Two-electron density-matrix bounds for HCAs with As–C–H at 135°, (10e, 9o)

The model geometry is linear, with these bond lengths in Å: C–As 1.64; C–H 1.09. From there the angle As–C–H is set to 135°. H is the Coulomb Hamiltonian of 10 electrons in the 9 natural orbitals of a ¹A′ CASSCF/cc-pVDZ solution, with 15 inner orbitals (11 a′, 4 a″) kept full. This finite model is defined by its integrals in double precision, and its lower bounds say nothing about the continuum.

Orbitals (Cs labels; main atomic weights):
1 (a′): mainly s; As 4s 83%
2 (a′): σ(C–As, C–H); C 2s 39%, H 1s 30%
3 (a′): σ(C–As, C–H); C 2p 46%, As 4p 37%
4 (a″): π(C–As); As 4p 51%, C 2p 48%
5 (a′): in-plane π(C–As); C 2p 46%, As 4p 43%
6 (a′): in-plane π*(C–As); As 4p 52%, C 2p 40%
7 (a″): π*(C–As); C 2p 52%, As 4p 47%
8 (a′): σ*(C–As); As 4p 43%, C 2s 26%
9 (a′): σ*(C–H); H 1s 53%, C 2p 33%

The determinant Φ with occupations |222220000⟩ lies at −2272.5203 hartree. E is H's lowest singlet eigenvalue, in millihartree (mEh) from there, and −E will be called the correlation energy. How closely does each positivity condition bound E, and what does it forbid?

Energy bounds are rounded outwards (lower ones down, upper ones up). The gaps and percentages that follow come from the printed numbers, and are rounded down where marked ≥.

⟨H⟩ is linear in the one- and two-electron density matrices (the moments), so its minimum under conditions that every state obeys is a lower bound, here certified in interval arithmetic. The minimizing moments are called the optimum. With annihilators a, occupations n = a†a and their total N, ⟨B†B⟩ ≥ 0 for any linear combination B of monomials aa (D), a†a† (Q) or a†a (G). For aaa (T1) or a†aa (T2), the three-electron terms cancel in ⟨B†B + BB†⟩ ≥ 0. The moments are spin-invariant, and obey the sum rules ⟨X(N − 10)⟩ = ⟨XS_z⟩ = 0 for X = 1 or a†a. So the 10 electrons form 15 singlet and 30 triplet pairs, and the 8 holes 10 and 18. The 990 distinct moments fill blocks of these sizes.
operators | A′ | A″
D, Q, spin 0 | 31 | 14
D, Q, spin 1 | 22 | 14
G, spin 0 | 53 | 28
G, spin 1 | 53 | 28
T1, spin 1/2 | 140 | 100
T1, spin 3/2 | 42 | 42
T2, spin 1/2 | 427 | 302
T2, spin 3/2 | 182 | 142

H couples Φ by V = 134 mEh to a function with occupations |222202000⟩ that lies Δ = 482 above it, so those two alone reach about Δ/2 − √(V² + Δ²/4) = −35. Full CI (2,744 ¹A′ functions) gives a state Ψ with the leading weights |222220000⟩ 0.878, |222202000⟩ 0.032, |222111100⟩ 0.025, |222020200⟩ 0.021, |221120110⟩ 0.0059, |221211010⟩ 0.0047 and occupations 1.994, 1.978, 1.971, 1.910, 1.889, 0.115, 0.095, 0.028, 0.021. Ψ proves E ≤ −142.489 and is numerically exact, so a lower bound's gap to that is its own slack. Among cheaper upper bounds, CISD (133 functions) gives −127.4, CISDT (563 functions) gives −128.9 and CISDTQ (1,429 functions) gives −141.77.

In the ladder, Pauli caps each spin orbital at one electron. An eigenvalue is the least value of a condition's mean square over B with coefficients of norm 1, and the last column has those below −10⁻⁵ of the next two conditions, at each optimum.
conditions | E ≥ | gap | gap over −E | seconds | eigenvalues
D | −6835 | 6692.511 | 4697% | 1.1 | Q −3.9, G −20
D+Pauli | −4495 | 4352.511 | 3055% | 1.0 | Q −1.0, G −5.8
DQ | −1016 | 873.511 | 613% | 0.9 | G −2.3, T1 −0.42
DG | −184.7 | 42.211 | 30% | 1.5 | Q −0.090, T1 −0.086
DQG | −165.4 | 22.911 | 16% | 1.7 | T1 −0.013, T2 −0.019
DQG+T1 | −152.08 | 9.591 | 6.7% | 3.7 | T2 −0.0051
DQG+T2 | −143.844 | 1.355 | 0.95% | 30 | –
DQG+T1+T2 | −143.844 | 1.355 | 0.95% | 33 | –

D alone lets orbital 1 [mainly s] hold 4.80 electrons, and Pauli closes 35% of the D gap.

The D+Pauli optimum violates Q, for example on orbital 1 [mainly s]. For B = a†₁↑a†₁↓, B†B = (1−n₁↑)(1−n₁↓) = 1 − n₁↑ − n₁↓ + n₁↑n₁↓ has the mean 0.002 in Ψ, but −0.500 in that optimum. In all, Q closes 80% of the D+Pauli gap. Imposing this inequality alone gives E ≥ −4467, or 0.8% of the gain from Q.

The DQ optimum violates G, for example on orbitals 4 [π(C–As)] and 7 [π*(C–As)]. Take B₁ = a†₇↑a₄↓ and B₂ = a†₄↑a₇↓.
rounded mean of | Ψ | DQ
B₁†B₁ = n₄↓(1−n₇↑) = n₄↓ − n₄↓n₇↑ | 0.937 | 0.253
B₂†B₂ = (1−n₄↑)n₇↓ = n₇↓ − n₄↑n₇↓ | 0.030 | −0.013
B₁†B₂ = a†₄↓a₇↑a†₄↑a₇↓ = −a†₄↑a†₄↓a₇↓a₇↑ | 0.152 | 0.636
The last column's −0.013 for B₂ is already impossible, and the cross term makes it worse. For B = B₁ − B₂, ⟨B†B⟩ = 0.253 − 0.013 − 2×0.636 = −1.032, against 0.663 in Ψ. In all, G closes 97% of the DQ gap. Imposing this 2×2 block alone gives E ≥ −1006, or 1.2% of the gain from G. All of G on these 2 orbitals gives E ≥ −1000, or 1.9% of that gain.

The DG optimum violates Q, for example on orbitals 5 [in-plane π(C–As)] and 6 [in-plane π*(C–As)]. Take B₁ = a†₆↑a†₆↓ and B₂ = a†₅↑a†₅↓.
rounded mean of | Ψ | DG
B₁†B₁ = (1−n₆↑)(1−n₆↓) = 1 − n₆↑ − n₆↓ + n₆↑n₆↓ | 0.924 | 0.915
B₂†B₂ = (1−n₅↑)(1−n₅↓) = 1 − n₅↑ − n₅↓ + n₅↑n₅↓ | 0.037 | 0.038
B₁†B₂ = a₆↓a₆↑a†₅↑a†₅↓ = a†₅↑a†₅↓a₆↓a₆↑ | −0.182 | −0.210
In the last column the cross term's size exceeds the Cauchy–Schwarz limit √(0.915×0.038) = 0.186. For B = B₁ + 4B₂, ⟨B†B⟩ = 0.915 + 16×0.038 − 8×0.210 = −0.157, against 0.060 in Ψ. In all, Q closes 46% of the DG gap. Imposing this 2×2 block alone gains next to nothing. All of Q on these 2 orbitals gains next to nothing.

The DQG optimum violates T1, for example on orbitals 5 [in-plane π(C–As)], 6 [in-plane π*(C–As)] and 7 [π*(C–As)]. Take B₁ = a₇↓a₆↑a₅↑ and B₂ = a₇↑a₆↑a₅↓ (braces are anticommutators).
rounded mean of | Ψ | DQG
{B₁†, B₁} = n₅↑n₆↑n₇↓ + (1−n₅↑)(1−n₆↑)(1−n₇↓) = 1 − n₅↑ − n₆↑ − n₇↓ + n₅↑n₆↑ + n₅↑n₇↓ + n₆↑n₇↓ | 0.0072 | 0.0086
{B₂†, B₂} = n₅↓n₆↑n₇↑ + (1−n₅↓)(1−n₆↑)(1−n₇↑) | 0.0075 | 0.0039
{B₁†, B₂} = [n₆↑ + (1−n₆↑)]a†₅↑a†₇↓a₇↑a₅↓ = a†₅↑a†₇↓a₇↑a₅↓ | 0.0040 | 0.0080
In the last column the cross term's size exceeds the Cauchy–Schwarz limit √(0.0086×0.0039) = 0.0058. For B = B₁ − B₂, ⟨B†B + BB†⟩ = 0.0086 + 0.0039 − 2×0.0080 = −0.0035, against 0.0067 in Ψ. In all, T1 closes 58% of the DQG gap. Imposing this 2×2 block alone gains next to nothing. All of T1 on these 3 orbitals gains next to nothing.

The DQG optimum violates T2, for example on orbitals 4 [π(C–As)], 5 [in-plane π(C–As)] and 7 [π*(C–As)]. Take B₁ = a†₇↓a₇↑a₄↑ and B₂ = a†₅↓a₅↑a₄↑.
rounded mean of | Ψ | DQG
{B₁†, B₁} = n₄↑n₇↑(1−n₇↓) + (1−n₄↑)(1−n₇↑)n₇↓ = n₇↓ + n₄↑n₇↑ − n₄↑n₇↓ − n₇↑n₇↓ | 0.0080 | 0.0081
{B₂†, B₂} = n₄↑n₅↑(1−n₅↓) + (1−n₄↑)(1−n₅↑)n₅↓ | 0.0082 | 0.0028
{B₁†, B₂} = [n₄↑ + (1−n₄↑)]a†₅↓a†₇↑a₇↓a₅↑ = a†₅↓a†₇↑a₇↓a₅↑ | 0.0040 | 0.0080
In the last column the cross term's size exceeds the Cauchy–Schwarz limit √(0.0081×0.0028) = 0.0048. For B = B₁ − B₂, ⟨B†B + BB†⟩ = 0.0081 + 0.0028 − 2×0.0080 = −0.0051, against 0.0082 in Ψ. In all, T2 closes 94% of the DQG gap. Imposing this 2×2 block alone gains next to nothing. All of T2 on these 3 orbitals gains next to nothing.

The DQG+T1 optimum violates T2, for example on orbitals 1 [mainly s], 4 [π(C–As)], 5 [in-plane π(C–As)], 6 [in-plane π*(C–As)] and 7 [π*(C–As)]. Take B₁ = a†₁↓a₇↑a₆↑, B₂ = a†₅↓a₄↑a₁↑, B₃ = a†₄↓a₅↑a₁↑ and B₄ = a†₁↓a₅↑a₄↑, with {B₁†, B₂} = {B₁†, B₃} = 0.
rounded mean of | Ψ | DQG+T1
{B₁†, B₁} = (1−n₁↓)n₆↑n₇↑ + n₁↓(1−n₆↑)(1−n₇↑) = n₁↓ − n₁↓n₆↑ − n₁↓n₇↑ + n₆↑n₇↑ | 0.8999 | 0.8909
{B₂†, B₂} = n₁↑n₄↑(1−n₅↓) + (1−n₁↑)(1−n₄↑)n₅↓ | 0.0398 | 0.0440
{B₃†, B₃} = n₁↑(1−n₄↓)n₅↑ + (1−n₁↑)n₄↓(1−n₅↑) | 0.0296 | 0.0331
{B₄†, B₄} = (1−n₁↓)n₄↑n₅↑ + n₁↓(1−n₄↑)(1−n₅↑) | 0.0076 | 0.0047
{B₁†, B₄} = [(1−n₁↓) + n₁↓]a†₆↑a†₇↑a₅↑a₄↑ = a†₆↑a†₇↑a₅↑a₄↑ | −0.0403 | −0.0490
{B₂†, B₃} = −[n₁↑ + (1−n₁↑)]a†₄↑a†₄↓a₅↓a₅↑ = −a†₄↑a†₄↓a₅↓a₅↑ | −0.0067 | −0.0054
{B₂†, B₄} = [n₄↑ + (1−n₄↑)]a†₁↑a†₁↓a₅↓a₅↑ = a†₁↑a†₁↓a₅↓a₅↑ | 0.0057 | 0.0086
{B₃†, B₄} = −[n₅↑ + (1−n₅↑)]a†₁↑a†₁↓a₄↓a₄↑ = −a†₁↑a†₁↓a₄↓a₄↑ | −0.0044 | −0.0070
For B = B₁ − 2B₂ + 3B₃ + 14B₄, the last column gives ⟨B†B + BB†⟩ = 0.8909 + 4×0.0440 + 9×0.0331 + 196×0.0047 − 28×0.0490 + 12×0.0054 − 56×0.0086 − 84×0.0070 = −0.0908, against 1.0783 in Ψ. In all, T2 closes 86% of the DQG+T1 gap. Imposing this 4×4 block alone gains next to nothing. All of T2 on these 5 orbitals gives E ≥ −152.05, or 0.4% of the gain from T2.

The optima's moments, here and above, are uncertified. In this selection, n with no arrow counts both spins, and S is an orbital's spin.
rounded mean of | Ψ | DQG+T1+T2 | DQG+T1 | DQG | DQ
n₁ | 1.994 | 1.993 | 1.990 | 1.987 | 1.586
n₂ | 1.978 | 1.977 | 1.975 | 1.967 | 1.467
n₃ | 1.971 | 1.970 | 1.964 | 1.963 | 1.384
n₄ | 1.910 | 1.906 | 1.900 | 1.895 | 1.306
n₅ | 1.889 | 1.886 | 1.880 | 1.872 | 1.287
n₆ | 0.115 | 0.118 | 0.128 | 0.139 | 0.836
n₇ | 0.095 | 0.099 | 0.106 | 0.114 | 0.774
n₈ | 0.028 | 0.029 | 0.033 | 0.034 | 0.695
n₉ | 0.021 | 0.022 | 0.023 | 0.029 | 0.665
a†₆↑a†₆↓a₅↓a₅↑ | −0.182 | −0.183 | −0.189 | −0.198 | −0.472
a†₇↑a†₇↓a₄↓a₄↑ | −0.152 | −0.154 | −0.156 | −0.154 | −0.636
a†₉↑a†₉↓a₂↓a₂↑ | −0.052 | −0.052 | −0.055 | −0.066 | −0.006
S₄·S₇ | −0.016 | −0.016 | −0.019 | −0.017 | 0.519
S₅·S₆ | −0.015 | −0.014 | −0.017 | −0.015 | 0.391

So −143.844 ≤ E ≤ −142.489. CISD provably holds at least 127.4/165.4 ≥ 77.0% of the correlation energy by DQG, and 127.4/143.844 ≥ 88.5% by DQG+T1+T2.